Exact dimer ground states of a spin-½ chain with two dimers and a lone spin per cell

Each cell n ∈ ℤ has spins aₙ, bₙ, cₙ, dₙ and fₙ of length ½ (ħ = 1), in that order. With Tₙ = aₙ + bₙ and Uₙ = cₙ + dₙ,

H = D + λV, D = Σₙ [0.5 Tₙ² + 0.5 Uₙ²], V = Σₙ [dₙ·Tₙ₊₁ + fₙ·Tₙ₊₁ + fₙ·Uₙ₊₁ + bₙ·Uₙ].

Singlets on these dimers have energy 0. Bracket the range −λ₋ ≤ λ ≤ λ₊ in which no state is lower.

Bounds are rounded outwards (lower ones down, upper ones up). Percentages come from the printed bounds.

If C is a spin, or a sum of spins, outside a dimer of total spin T, and has length at most ℓ, then −r T²/2 ≤ C·T ≤ ℓ T²/2, with r = 1 for ℓ = ½ and ℓ + 1 otherwise, the triplet being the worst case. H ≥ 0 as long as each dimer's term in D pays for its terms in λV.

For λ > 0, the terms of V, grouped by dimer, obey (dₙ₋₁ + fₙ₋₁)·Tₙ ≥ −2 Tₙ²/2 and (fₙ₋₁ + bₙ)·Uₙ ≥ −2 Uₙ²/2, so λ₊ ≥ 1/2. H is also the sum of the translates of

0.38 T₂² + 0.12 T₃² + 0.5 U₂² + λ[0.34 d₁·T₂ + 0.66 d₂·T₃ + 0.98 f₁·T₂ + 0.02 f₂·T₃ + f₁·U₂ + b₂·U₂],

which on d₁…b₃ first turns negative at |λ| = 0.5726 for total spin ½, 0.5816 for 3/2, 0.7780 for 5/2 and 3.4002 for 7/2 (and no sooner for any other), so λ₊ ≥ 0.572.

Any state with ⟨λV⟩ < 0 wins once |λ| > ⟨D⟩/|⟨V⟩|. Trial states that gained little or nothing are left out. As a product state that repeats every two cells, couple a₁ with b₁ to a singlet, so that ⟨a₁·b₁⟩ = −3/4; likewise d₁ with a₂; likewise f₁ with b₂; likewise c₂ with d₂; likewise f₂ with c₃. Per cell this has ⟨D⟩ = 3/4 and ⟨V⟩ = −9/8, so λ₊ ≤ 2/3. The best state of a finite run, with singlets and unpolarized lone spins elsewhere, gives λ₊ ≤ 0.5885 on f₁…b₃ (total spin 0), 0.5858 on c₁…b₃ (0) and 0.5857 on a₁…b₃ (0). The shares printed above for d₁…b₃ are rounded, so its optimized bound below is higher. Sharing each term among its copies in a cluster, equally or optimally, gives these lower bounds on λ₊:

best cluster tried of each length | equal shares | optimized | short of 0.5857 by | time
d₁…d₂ | 0.4999 | 0.4999 | 15% | 0.02 s
c₁…d₂ | 0.402 | 0.572 | 2.3% | 0.03 s
b₁…d₂ | 0.467 | 0.572 | 2.3% | 0.05 s
d₁…b₃ | 0.4999 | 0.573 | 2.2% | 0.06 s
f₁…d₃ | 0.438 | 0.5805 | 0.89% | 0.2 s
d₁…d₃ | 0.4999 | 0.5809 | 0.82% | 0.5 s
c₁…d₃ | 0.491 | 0.5815 | 0.72% | 3 s

So 0.5815 ≤ λ₊ ≤ 0.5857. The lower bound comes from the row c₁…d₃, and the upper from the finite run a₁…b₃, by separate certificates that are not printed.

For λ < 0, the terms of −V, grouped by dimer, obey −(dₙ₋₁ + fₙ₋₁)·Tₙ ≥ −Tₙ²/2 and −(fₙ₋₁ + bₙ)·Uₙ ≥ −Uₙ²/2, so λ₋ ≥ 1.

As a product state that repeats every cell, point a₁, b₁, c₁, d₁, f₁ up. Per cell this has ⟨D⟩ = 2 and ⟨V⟩ = 2, so λ₋ ≤ 1. So λ₋ = 1 exactly.